Is there a bond in the 2sσ state of LiH³⁺?

An electron in ℝ³ has H = −½Δ − 3/r_A − 1/r_B in atomic units, with A and B fixed R apart. In ξ = (r_A+r_B)/R and η = (r_B−r_A)/R, the level that becomes 2s in the united atom, 2sσ, has axial angular momentum m = 0, one node in ξ and no node in η. With its energy E(R), does W = E + 3/R have a well, or dip under its limit at infinite R?

Bounds are rounded outwards (lower ones down, upper ones up), with distances after "good to" rounded up. The percentage and the limit on t come from the printed numbers, and are rounded down.

At large R, 2sσ becomes A's n = 2 parabolic state with n₁ = 1, n₂ = 0, at −9/8. There W ≈ −9/8 + 2/R + 1/R² − 2/(3R³) (uncertified), which repels at long range through the charges 1 and 2 of the fragments.

With E = −2p²/R², 2r_Ar_B(H−E) is the sum of X = −∂(ξ²−1)∂ + p²(ξ²−1) − 4Rξ on ξ > 1 and Y = −∂(1−η²)∂ + p²(1−η²) − 2Rη on |η| < 1. X's second eigenvalue α and Y's lowest β grow with p and cancel at the level, so 2sσ lies above a trial energy exactly when α + β > 0 there. On Laguerre and Legendre series, X and Y are diagonal plus a sum of squares. Dropping the squares beyond a cut gives exact floors under α and β, and zeroing the coefficients beyond it gives ceilings. At R = 20, cuts at N Laguerre and L Legendre terms give:
N | L | W ≥ | W ≤ | above −9/8?
3 | 4 | −1.654 | −0.684 | undecided
3 | 6 | −1.392 | −0.898 | undecided
3 | 8 | −1.148 | −0.991 | undecided
3 | 10 | −1.043 | −1.017 | yes
3 | 12 | −1.025 | −1.022 | yes
3 | 14 | −1.023 | −1.022 | yes

By the virial theorem the product RE falls as R grows, with slope −⟨−½Δ⟩. So a floor under E at R keeps W ≥ −9/8 inwards as far as (RE + 3)/(−9/8). From R = 20:
E(20) ≥ −1.18, so RW ≥ 20×(−1.18) + 3 = −20.6, good to 18.4.
E(18.4) ≥ −1.18, so RW ≥ 18.4×(−1.18) + 3 = −18.712, good to 16.7.
E(16.7) ≥ −1.19, so RW ≥ 16.7×(−1.19) + 3 = −16.873, good to 15.
E(15) ≥ −1.19, so RW ≥ 15×(−1.19) + 3 = −14.85, good to 13.2.
E(13.2) ≥ −1.2, so RW ≥ 13.2×(−1.2) + 3 = −12.84, good to 11.5.
E(11.5) ≥ −1.21, so RW ≥ 11.5×(−1.21) + 3 = −10.915, good to 9.8.
E(9.8) ≥ −1.22, so RW ≥ 9.8×(−1.22) + 3 = −8.956, good to 8.
E(8) ≥ −1.24, so RW ≥ 8×(−1.24) + 3 = −6.92, good to 6.2.
E(6.2) ≥ −1.27, so RW ≥ 6.2×(−1.27) + 3 = −4.874, good to 4.4.
E(4.4) ≥ −1.31, so RW ≥ 4.4×(−1.31) + 3 = −2.764, good to 2.5.
E(2.5) ≥ −1.41, so RW ≥ 2.5×(−1.41) + 3 = −0.525, good to 0.5.
E(0.5) ≥ −1.78, so RW ≥ 0.5×(−1.78) + 3 = 2.11, which isn't negative.
These 12 steps (50 ms) prove W ≥ −9/8 for all R ≤ 20. They exclude neither a well above −9/8 nor one beyond 20. The 2/R alone would allow steps of 2/(9/8) ≈ 1.78; the first is 1.6, and the shortest but the last 1.6.

At R = 20, E ≤ −1.1725 lies at least 0.0475 under −9/8, which is at least 31.6% of the repulsion 3/20. Multiplying both charges by t and dividing R by t multiplies E by t² and the repulsion by t³, so 2sσ would dip under its limit for t < 0.316.